Exactly solvable pieces for the SU(3) Heisenberg model on the frustrated bilayer square lattice, J = (1/4, 1, 3/4)

SU(3) spins, each with three colours, sit on the infinite frustrated bilayer square lattice. Its 2D cell has two sites (A1, A2), and A1(1,0) is A1 shifted by (1,0) cells. Each cell's nine bonds form three symmetry classes:
class 1, J₁ = 1/4: A1–A1(1,0), A1–A1(0,1), A2–A2(1,0), A2–A2(0,1) (in a layer, making separate nets)
class 2, J₂ = 1: A1–A2 (rungs, making dimers)
class 3, J₃ = 3/4: A1–A2(1,0), A1–A2(−1,0), A1–A2(0,1), A1–A2(0,−1) (diagonals between the layers, making separate nets)
H = Σ J Pᵢⱼ counts each bond once, and Pᵢⱼ swaps two sites' colours. Bound the ground-state energy per site, e.

Decimal bounds are rounded outwards (lower ones down, upper ones up). Gaps and percentages come from the printed numbers.

Let pₖ be the mean of ⟨P⟩ over class k. The classes have 2, 1/2 and 2 bonds per site, so e = (1/2)p₁ + (1/2)p₂ + (3/2)p₃. An operator inequality on a small piece, averaged over its symmetry copies, constrains p₁, p₂ and p₃ in any state. Minimizing e under such constraints gives a lower bound. A piece's sites are numbered as listed. The sum C of all swaps within a set equals Σ (column − row) over the boxes of its Young diagram, which has at most three rows, and subsets' diagrams combine by the Littlewood–Richardson rule. Diagrams are given by row lengths, in the order of the C terms.

Single bonds allow −1 ≤ p₁, p₂, p₃ ≤ 1, so e ≥ −5/2, with the optimum p = (−1, −1, −1).

Stars.
(a) On the five-arm star {A1, A2, A2(1,0), A2(−1,0), A2(0,1), A2(0,−1)}, P₁₂+P₁₃+P₁₄+P₁₅+P₁₆ = C(1…6) − C(2…6) has minimum −2, at [3,2,1] [3,2] (C = 0, 2) and [4,1,1] [4,1] (C = 3, 5), and next −1, for example at [2³] [2,2,1] (C = −3, −2). Its bonds 1–2 (class 2) and 1–3, 1–4, 1–5, 1–6 (class 3) give p₂ + 4p₃ ≥ −2, which the last optimum's −5 violates.
(b) On the nine-arm star {A1, A2, A1(1,0), A1(−1,0), A1(0,1), A1(0,−1), A2(1,0), A2(−1,0), A2(0,1), A2(0,−1)}, P₁₂+P₁₃+P₁₄+P₁₅+P₁₆+P₁₇+P₁₈+P₁₉+P₁,₁₀ = C(1…10) − C(2…10) has minimum −2, at [5,4,1] [5,4] (C = 10, 12), [6,3,1] [6,3] (C = 13, 15), [7,2,1] [7,2] (C = 18, 20) and others, and next −1. Its bonds 1–3, 1–4, 1–5, 1–6 (class 1), 1–2 (class 2) and 1–7, 1–8, 1–9, 1–10 (class 3) give 4p₁ + p₂ + 4p₃ ≥ −2, which the last optimum's −9 violates.
By p₂ ≥ −1, (a) and (b), e = (1/8)p₂ + (1/4)(p₂ + 4p₃) + (1/8)(4p₁ + p₂ + 4p₃) ≥ −1/8 − 1/2 − 1/4 = −7/8, now at p = (0, −1, −1/4).

Simplices.
(c) On the tetrahedron {A1, A2, A1(1,0), A2(1,0)}, P₁₂+P₁₃+P₁₄+P₂₃+P₂₄+P₃₄ = C(1…4) has minimum −2, at [2,1,1], and next 0, at [2,2]. Its bonds 1–3, 2–4 (class 1), 1–2, 3–4 (class 2) and 1–4, 2–3 (class 3) give 2p₁ + 2p₂ + 2p₃ ≥ −2, which the last optimum's −5/2 violates.
By (a), (b) and (c), e = (1/4)(p₂ + 4p₃) + (1/12)(4p₁ + p₂ + 4p₃) + (1/12)(2p₁ + 2p₂ + 2p₃) ≥ −1/2 − 1/6 − 1/6 = −5/6, now at p = (0, −2/3, −1/3).

Complete multipartite pieces.
(d) On the square {A1, A1(1,0), A2, A2(1,0)} (opposite corners first), P₁₃+P₁₄+P₂₃+P₂₄ = C(1…4) − C(3,4) − C(1,2) has minimum −2, at [2,1,1] [2] [1,1] (C = −2, 1, −1) and [2,2] [2] [2] (C = 0, 1, 1), up to swapping like groups of sites, and next 0, for example at [2,1,1] [1,1] [1,1] (C = −2, −1, −1). Its bonds 1–3, 2–4 (class 2) and 1–4, 2–3 (class 3) give 2p₂ + 2p₃ ≥ −2, which the last optimum's −2 just meets.
They gain nothing, as p = (0, −2/3, −1/3) still satisfies all 10 inequalities kept for these pieces. The others aren't listed here.

Pieces with weighted inner bonds.
(e) On the 8-site piece {A1, A2, A1(1,1), A2(1,1), A1(1,0), A2(1,0), A1(0,1), A2(0,1)}, the sum of the 20 swaps = C(1…8) − C(5…8) + C(7,8) + C(5,6) − C(1…4) + C(3,4) + C(1,2) has minimum −4, at [3,3,2] [3,1] [2] [1,1] [2,2] [1,1] [1,1] (C = 0, 2, 1, −1, 0, −1, −1), [4,2,2] [4] [2] [2] [2,2] [1,1] [1,1] (C = 2, 6, 1, 1, 0, −1, −1) and [3,3,2] [3,1] [2] [1,1] [3,1] [2] [1,1] (C = 0, 2, 1, −1, 2, 1, −1), up to swapping like groups of sites, and next −2. Its eight class-1, four class-2 and eight class-3 bonds give 8p₁ + 4p₂ + 8p₃ ≥ −4, which the last optimum's −16/3 violates.
By (a) and (e), e = (1/4)(p₂ + 4p₃) + (1/16)(8p₁ + 4p₂ + 8p₃) ≥ −1/2 − 1/4 = −3/4, now at p = (1/8, −1/2, −3/8).

Trial states give upper bounds.
A group of n sites, antisymmetrized in n colours, has P = −1 inside. Between groups of n and m sites with s colours in common, ⟨P⟩ = s/(nm).
Colour {A1, A2} with 1,2 and {A1(0,1), A2(0,1)} with 1,3, and repeat by (1,1) and (1,−1). Then p₁ = 1/4, p₂ = −1 and p₃ = 1/4, so e ≤ 0.
Colour {A1, A2, A2(0,−1)} with 1,2,3 and {A1(0,1), A2(0,1), A1(0,2)} with 1,2,3, and repeat by (1,0) and (0,3). Then p₁ = (2 × (−1) + 10 × 1/3)/12 = 1/9, p₂ = (2 × (−1) + 1/3)/3 = −5/9 and p₃ = (2 × (−1) + 10 × 1/3)/12 = 1/9, so e ≤ −1/18 < −0.0555.
Random colours have e = 5/6, and the second state gains 8/9 on that.

Each row keeps the pieces above it, except in the last column. Gaps run from the exact fractions above to the −1/18 of the second state, relative to that gain.
pieces added | inequalities kept for these pieces (the strongest for each left side) | e ≥ | gap | e ≥ from these and single bonds
single bonds | 6 | −2.5000 | 275% | −2.5000
stars | 19 | −0.8750 | 92% | −0.8750
simplices | 1 | −0.8334 | 88% | −1.5000
complete multipartite pieces | 10 | −0.8334 | 88% | −1.0000
pieces with weighted inner bonds | 87 | −0.7500 | 78% | −1.1154
The last column also rests on:
  4p₃ ≥ −2, from equal weights on the square {A1, A1(1,1), A2(1,0), A2(0,1)} (opposite corners first)
  8p₁ + 8p₃ ≥ −4, from equal weights on the complete bipartite graph of 4 + 4 sites {A1, A2, A1(1,1), A2(1,1), A1(1,0), A1(0,1), A2(1,0), A2(0,1)}
  3p₁ + p₂ + 6p₃ ≥ −4, from weights 2 (2–3, 2–4, 2–5) and 1 (1–2, 1–3, 1–4, 1–5) on the 5-site piece {A1, A2, A1(1,0), A1(−1,0), A1(0,1)}
  −4p₁ + p₂ + 4p₃ ≥ −5, from weights 1 (1–2, 1–3, 1–4, 1–5, 1–6) and −1 (2–3, 2–4, 2–5, 2–6) on the 6-site piece {A1, A2, A2(1,0), A2(−1,0), A2(0,1), A2(0,−1)}
  for simplices, e = p₃ + (1/4)(2p₁ + 2p₂ + 2p₃) ≥ −1 − 1/2 = −3/2
  for complete multipartite pieces, e = (1/4)(2p₂ + 2p₃) + (1/8)(4p₃) + (1/16)(8p₁ + 8p₃) ≥ −1/2 − 1/4 − 1/4 = −1
  for pieces with weighted inner bonds, e = (1/13)(3p₁ + p₂ + 6p₃) + (5/52)(−4p₁ + p₂ + 4p₃) + (17/208)(8p₁ + 4p₂ + 8p₃) ≥ −4/13 − 25/52 − 17/52 = −29/26
Of the inequalities kept in all rows together, 108 aren't printed above, as no bound in the table needs them.

So −0.7500 ≤ e ≤ −0.0555. The second state leaves slack 17/9 in (a) and 32/9 in (e). Multiplied by 1/4 and 1/16, that is 68% and 32% of the gap of 25/36. With e ≤ −1/18, single bonds and the lettered inequalities force p₁ ≥ −0.695; −0.750 ≤ p₃ ≤ 0.445.

Varying J₁ alone also uses:
  4p₁ ≥ −2, from equal weights on the four-arm star {A1, A1(1,0), A1(−1,0), A1(0,1), A1(0,−1)}
  8p₁ + 8p₂ + 8p₃ ≥ −6, from weights 2 (1–2, 3–4, 5–6, 7–8) and 1 (1–5, 1–6, 1–7, 1–8, 2–5, 2–6, 2–7, 2–8, 3–5, 3–6, 3–7, 3–8, 4–5, 4–6, 4–7, 4–8) on the 8-site piece {A1, A2, A1(1,1), A2(1,1), A1(1,0), A2(1,0), A1(0,1), A2(0,1)}
The bound is then a broken line:
J₁ | optimal p | e ≥
0 to 1/12 | (1/4, −2/3, −1/3) | −5/6 + (1/2)J₁
1/12 to 1/4 | (1/8, −1/2, −3/8) | −13/16 + (1/4)J₁
1/4 to 3/4 | (0, 0, −1/2) | −3/4
3/4 to 2 | (−1/2, 0, 0) | −J₁